LiHe⁴⁺ at a bond length of 0.6: a lower bound from the local energy, built term by term

An electron moves around two fixed nuclei on the z axis: A, of charge 3, at z = −0.3, and B, of charge 2, at z = 0.3. Its distances are a from A and b from B. E is the ground-state energy. In atomic units, without the constant Coulomb energy between A and B,
  H = −∇²/2 + V, with V = −3/a − 2/b.
A large variational calculation gives E ≈ −8.03604 (computed), and the continuum starts at 0. The task is to prove a lower bound without a basis set.

Use the prolate spheroidal coordinates λ = 5(a + b)/3 and μ = 5(a − b)/3, and let p = λ² − μ², so that λ ≥ 1, −1 ≤ μ ≤ 1 and V = 10μ/(3p) − 50λ/(3p). The lowest state is unique and has no nodes, so it is a function of λ and μ. With Δ = ∇²,
  |∇λ|² = 100(λ² − 1)/(9p), |∇μ|² = 100(1 − μ²)/(9p), ∇λ·∇μ = 0, Δλ = 200λ/(9p), Δμ = −200μ/(9p).

The local energy of φ = exp(−S) is
  W = Hφ/φ = V + ΔS/2 − |∇S|²/2.
For any state ψ of this form, integration by parts gives ⟨ψ|H − W|ψ⟩ = ∫|∇ψ − ψ∇φ/φ|²/2 ≥ 0, so E ≥ inf W (Barta's inequality). Here S must be finite inside the region. It may have cusps, but no kink across a surface, which would add a delta function to W. W is concave in the coefficients of S, so optimizing them is a convex problem with one constraint for each configuration, and only a few constraints are active. Adding a multiple of f to S changes W at the rate Δf/2 − ∇S·∇f. It can raise the best bound by at most its coefficient times the sum of these rates, weighted by the active constraints' Lagrange multipliers. Limits are for ε → 0⁺. Where W diverges, the constraint is that its leading coefficient is not negative, and the rates are those of that coefficient. The rates use the printed coefficients. Multipliers and optimized values are only computed. The multipliers add up to 1, apart from those where W diverges, and negligible ones are left out. “Proved” means that W ≥ the bound, with its denominators cleared, was verified rigorously for all configurations by Bernstein subdivision. Proved bounds are rounded down, and the gaps and their percentages come from the bounds and E as printed.

Start with S = αλ + βμ, for which
  W = −50α²(λ² − 1)/(9p) − 50β²(1 − μ²)/(9p) + 50(2α − 3)λ/(9p) + 10(3 − 10β)μ/(9p).
With β = 0.3 and α = 1.5, E ≥ −12.5 is proved, which leaves a gap of 4.5 to the computed E.
At the optimum, the active constraints are:
  (1) λ = 3, μ = 1 (on the axis, 0.60 from B): W = −50α²/9 + 25α/6 − 25β/18 − 35/6, multiplier 1
  (2) λ = 1, μ = ε − 1 (at A): εW → 50α/9 + 50β/9 − 10, multiplier 1.2
  (3) λ = 1 + ε, μ = 1 (at B): εW → 50α/9 − 50β/9 − 20/3, multiplier 1
Constraint (1) lies on μ = 1, where
  W = −50α²/9 + 10(3 − 10β)/(9(λ² − 1)) + 50(2α − 3)λ/(9(λ² − 1)).

Each new term comes from a scan of simple ones, with constants sized from the variational wave function. Every candidate in turn is added, with all the coefficients roughly optimized, and one is picked by how much of the gap it closes, with a penalty for a long Δf. The other candidates shown are sampled afterwards, favouring those that gain, but leaving out any that beat it or nearly tie. Pairs of the candidates shown are tried too, though some may be skipped. A pair is kept only if it looks clearly better than those tried that include the term picked and have no tiny coefficient. The search also tries dropping a term that it added earlier, or changing any constant in it. These tries are reported only when they are adopted.

Round 1. About 15 candidates are tried for a term γf, including these:
  f = μ²/(1 + μ²), Δf = (200(1 − 3μ²)/(1 + μ²) + 200(7μ⁴ − 5μ²)/(1 + μ²)² + 800(μ⁴ − μ⁶)/(1 + μ²)³)/(9p).
  f = ln(3 + μ), Δf = (100(μ² − 1)/(3 + μ)² − 200μ/(3 + μ))/(9p).
  f = μ⁴/λ², Δf = 200(2μ²/λ² − μ⁴/λ⁴ − 3μ⁴/λ²)/(3p).
  f = ln(1 + μ²), Δf = (200(1 − 3μ²)/(1 + μ²) + 400(μ⁴ − μ²)/(1 + μ²)²)/(9p).
  f = ln(λ), Δf = 100(1/λ² + 1)/(9p).
  f = λ/(2 + λ), Δf = 400(1 + 2λ)/(9(2 + λ)³(λ² − μ²)).
With all the coefficients optimized again:
  f | rates at (1), (2), (3) | weighted sum | best γ | bound
  μ²/(1 + μ²) | −0.69, −2.8, −2.8 | −6.9 | −0.54 | −9.61
  ln(3 + μ) | −0.35, 2.8, −1.4 | 1.6 | 3.8 | −8.84
  μ⁴/λ² | 0.72, −33, −33 | −72 | −0.24 | −10.20
  ln(1 + μ²) | −1.4, −5.6, −5.6 | −14 | −0.37 | −8.75
  ln(λ) | −4.8, 5.6, 5.6 | 7.5 | no gain (meaning under about 1% of what is left to gain)
  λ/(2 + λ) | −1.2, 1.2, 1.2 | 1.4 | no gain
Keep ln(1 + μ²), so that S = αλ + βμ + γ ln(1 + μ²).
With γ = −0.366, β = 0.3 and α = 1.16, E ≥ −8.76 is proved, which leaves a gap of 0.72.
At the optimum, the active constraints are:
  (1) λ = 1.52, μ = −0.09 (0.43 from A): multiplier 0.64
  (2) λ = 1.51, μ = −1 (on the axis, 0.15 from A): multiplier 0.23
  (3) λ = 1.5, μ = 1 (on the axis, 0.15 from B): W = −50α²/9 + 40α/3 − 80β/9 − 80γ/9 − 52/3, multiplier 0.13
Constraint (2) lies on μ = −1, where
  W = −50α²/9 + 10(10β − 10γ − 3)/(9(λ² − 1)) + 50(2α − 3)λ/(9(λ² − 1)).

Round 2. About 14 candidates are tried for a term δf, including these:
  f = ln(2 + μ), Δf = (100(μ² − 1)/(2 + μ)² − 200μ/(2 + μ))/(9p).
  f = μ⁴, Δf = 400(3μ² − 5μ⁴)/(9p).
  f = ln(0.3 + μ²), Δf = (200(1 − 3μ²)/(0.3 + μ²) + 400(μ⁴ − μ²)/(0.3 + μ²)²)/(9p).
  f = ln(3 + μ).
  f = ln(λ).
  f = μ²/(1 + μ²).
  f = μ⁴/λ².
With all the coefficients optimized again:
  f | rates at (1), (2), (3) | weighted sum | best δ | bound
  ln(2 + μ) | −1.3, 8.7, −3.0 | 0.78 | 0.49 | −8.48
  μ⁴ | 0.24, −35, −36 | −13 | −0.048 | −8.33
  ln(0.3 + μ²) | 15, −13, −14 | 4.8 | 0.083 | −8.54
  ln(3 + μ) | −0.73, 4.3, −2.2 | 0.24 | 1.6 | −8.45
  ln(λ) | −1.4, −2.3, −2.2 | −1.7 | −0.070 | −8.64
  μ²/(1 + μ²) | 4.8, −4.3, −4.4 | 1.5 | 0.31 | −8.43
  μ⁴/λ² | 0.10, −8.9, −9.5 | −3.2 | −0.098 | −8.60
Keep μ⁴, so that S = αλ + βμ + γ ln(1 + μ²) + δμ⁴.
With δ = −0.05, γ = −0.263, β = 0.343 and α = 1.12, E ≥ −8.34 is proved, which leaves a gap of 0.30.
At the optimum, the active constraints are:
  (1) λ = 1.54, μ = −0.73 (0.24 from A): multiplier 0.51
  (2) λ = 1.54, μ = −0.16 (0.41 from A): multiplier 0.38
  (3) λ = 1.54, μ = 0.97 (0.17 from B): multiplier 0.11

Round 3. About 12 candidates are tried for a term ηf, including these:
  f = μ⁴/λ².
  f = λ/(2 + λ).
  f = ln(λ).
  f = μ²/(1 + μ²).
With all the coefficients optimized again:
  f | rates at (1), (2), (3) | weighted sum | best η | bound
  μ⁴/λ² | 3.4, 0.31, −5.4 | 1.3 | 0.0080 | −8.321
  λ/(2 + λ) | −0.37, −0.29, −0.48 | −0.35 | −0.43 | −8.180
  ln(λ) | −1.7, −1.4, −2.2 | −1.6 | −0.081 | −8.204
  μ²/(1 + μ²) | −2.0, 4.3, −4.0 | 0.17 | 0.067 | −8.324
Keep λ/(2 + λ), so that S = αλ + βμ + γ ln(1 + μ²) + δμ⁴ + ηλ/(2 + λ).
With η = −0.43, δ = −0.05, γ = −0.258, β = 0.344 and α = 1.187, E ≥ −8.187 is proved, which leaves a gap of 0.15.
At the optimum, the active constraints are:
  (1) λ = 1.93, μ = −0.16 (0.53 from A): multiplier 0.64
  (2) λ = 1.84, μ = −0.74 (0.33 from A): multiplier 0.25
  (3) λ = 1.01, μ = −0.73 (0.084 from A): multiplier 0.1
  (4) λ = 1.05, μ = 0.97 (0.024 from B): multiplier 0.01

Round 4. About 9 candidates are tried for a term ζf, including these:
  f = ln(1.3 + μ), Δf = (100(μ² − 1)/(1.3 + μ)² − 200μ/(1.3 + μ))/(9p).
  f = μ⁴/λ².
  f = λ/(0.5 + λ), Δf = 400(2 + λ)/(9(1 + 2λ)³(λ² − μ²)).
  f = ln(0.3 + μ²).
With all the coefficients optimized again:
  f | rates at (1), (2), (3), (4) | weighted sum | best ζ | bound
  ln(1.3 + μ) | −1.8, 0.22, 0.34, −30 | −1.4 | −0.082 | −8.108
  μ⁴/λ² | 0.13, 2.0, 6.8, −280 | −1.5 | no gain
  λ/(0.5 + λ) | −0.58, −0.67, 4.9, 12 | 0.071 | no gain
  ln(0.3 + μ²) | 8.3, −3.6, −20, −110 | 1.3 | 0.0093 | −8.174
Keep ln(1.3 + μ), so that S = αλ + βμ + γ ln(1 + μ²) + δμ⁴ + ηλ/(2 + λ) + ζ ln(1.3 + μ).
With ζ = −0.08, η = −0.44, δ = −0.075, γ = −0.268, β = 0.417 and α = 1.18, E ≥ −8.111 is proved, which leaves a gap of 0.075.
At the optimum, the active constraints are:
  (1) λ = 1.92, μ = −0.11 (0.54 from A): multiplier 0.647
  (2) λ = 1.91, μ = −0.72 (0.36 from A): multiplier 0.24
  (3) λ = 1.03, μ = −0.72 (0.093 from A): multiplier 0.07
  (4) λ = 1.03, μ = 0.8 (0.069 from B): multiplier 0.04
  (5) λ = 1.03, μ = −1 (on the axis, 0.0090 from A): multiplier 0.003

Round 5. About 7 candidates are tried for a term κf, including these:
  f = λ/(0.5 + λ).
  f = μ⁴/λ².
  f = μ²/(1 + μ²).
  f = ln(0.3 + μ²).
With all the coefficients optimized again:
  f | rates at (1), (2), (3), (4), (5) | weighted sum | best κ | bound
  λ/(0.5 + λ) | −0.57, −0.66, 4.0, 5.2, 36 | 0.069 | 0.020 | −8.1074
  μ⁴/λ² | 0.061, 1.7, 8.3, −23, −980 | −2.8 | no gain
  μ²/(1 + μ²) | 3.0, −1.2, −6.8, −14, −91 | 0.34 | 0.065 | −8.0975
  ln(0.3 + μ²) | 9.5, −3.1, −18, −39, −280 | 1.7 | 0.011 | −8.0983
Keep μ²/(1 + μ²), so that S = αλ + βμ + γ ln(1 + μ²) + δμ⁴ + ηλ/(2 + λ) + ζ ln(1.3 + μ) + κμ²/(1 + μ²).
With κ = 0.07, ζ = −0.07, η = −0.44, δ = −0.062, γ = −0.328, β = 0.412 and α = 1.179, E ≥ −8.1 is proved, which leaves a gap of 0.064.
At the optimum, the active constraints are:
  (1) λ = 1.92, μ = −0.64 (0.38 from A): multiplier 0.674
  (2) λ = 1.03, μ = −0.22 (0.24 from A): multiplier 0.17
  (3) λ = 1.92, μ = 0.83 (0.33 from B): multiplier 0.13
  (4) λ = 1.04, μ = 0.83 (0.063 from B): multiplier 0.02
  (5) λ = 1.03, μ = −1 (on the axis, 0.0090 from A): multiplier 0.004
  (6) λ = 1, μ = −0.64 (between A and B, 0.11 from A): multiplier 0.002

Round 6. Try other constants in the term ln(1.3 + μ), written as ln(1 + k + μ):
  k = 0.05: −8.153
  k = 0.1: −8.137
  k = 1: −8.064
Keep k = 1, so that S = αλ + βμ + γ ln(1 + μ²) + δμ⁴ + ηλ/(2 + λ) + ζ ln(2 + μ) + κμ²/(1 + μ²).
With κ = 0.2, ζ = −0.6, η = −0.442, δ = −0.063, γ = −0.5024, β = 0.6687 and α = 1.1754, E ≥ −8.065 is proved, which leaves a gap of 0.029.
At the optimum, the active constraints are:
  (1) λ = 1.9, μ = −0.89 (0.30 from A): multiplier 0.374
  (2) λ = 1.92, μ = 0.72 (0.36 from B): multiplier 0.24
  (3) λ = 1.02, μ = −0.31 (0.21 from A): multiplier 0.19
  (4) λ = 1.92, μ = −0.32 (0.48 from A): multiplier 0.17
  (5) λ = 1.03, μ = 0.72 (0.093 from B): multiplier 0.02
  (6) λ = 1, μ = −0.89 (between A and B, 0.033 from A): multiplier 0.006

Round 7. About 5 candidates are tried for a term νf, including these:
  f = μ⁴/λ².
  f = ln(0.1 + μ²), Δf = (200(1 − 3μ²)/(0.1 + μ²) + 400(μ⁴ − μ²)/(0.1 + μ²)²)/(9p).
  f = λ/(0.5 + λ).
  f = μ²/(0.3 + μ²), Δf = (200(1 − 3μ²)/(0.3 + μ²) + 200(7μ⁴ − 5μ²)/(0.3 + μ²)² + 800(μ⁴ − μ⁶)/(0.3 + μ²)³)/(9p).
With all the coefficients optimized again:
  f | rates at (1), (2), (3), (4), (5), (6) | weighted sum | best ν | bound
  μ⁴/λ² | 1.0, 1.2, 5.9, 0.51, −0.69, −130 | 1.1 | no gain
  ln(0.1 + μ²) | −6.6, −7.7, 6.4, 1.2, −45, −89 | −4.3 | −0.0014 | −8.0585
  λ/(0.5 + λ) | −0.72, −0.66, 2.4, −0.58, 4.0, 12 | 0.082 | 0.019 | −8.0631
  μ²/(0.3 + μ²) | −1.7, −2.8, 2.6, 0.40, −16, −23 | −1.2 | −0.0059 | −8.0573
Keep μ²/(0.3 + μ²), so that S = αλ + βμ + γ ln(1 + μ²) + δμ⁴ + ηλ/(2 + λ) + ζ ln(2 + μ) + κμ²/(1 + μ²) + νμ²/(0.3 + μ²).
With ν = −0.006, κ = 0.24, ζ = −0.55, η = −0.444, δ = −0.0571, γ = −0.5211, β = 0.6422 and α = 1.175, E ≥ −8.058 is proved, which leaves a gap of 0.022.

In all, S = 1.175λ + 0.6422μ − 0.5211 ln(1 + μ²) − 0.0571μ⁴ − 0.444λ/(2 + λ) − 0.55 ln(2 + μ) + 0.24μ²/(1 + μ²) − 0.006μ²/(0.3 + μ²)
gives E ≥ −8.058. The gap is 0.49% of the first one, and 0.27% of the binding energy. Optimized, all the terms give −8.057, and leaving out one that was added earlier would give:
  without ln(1 + μ²): −8.174
  without μ⁴: −8.170
  without λ/(2 + λ): −8.211
  without ln(2 + μ): −8.173
  without μ²/(1 + μ²): −8.093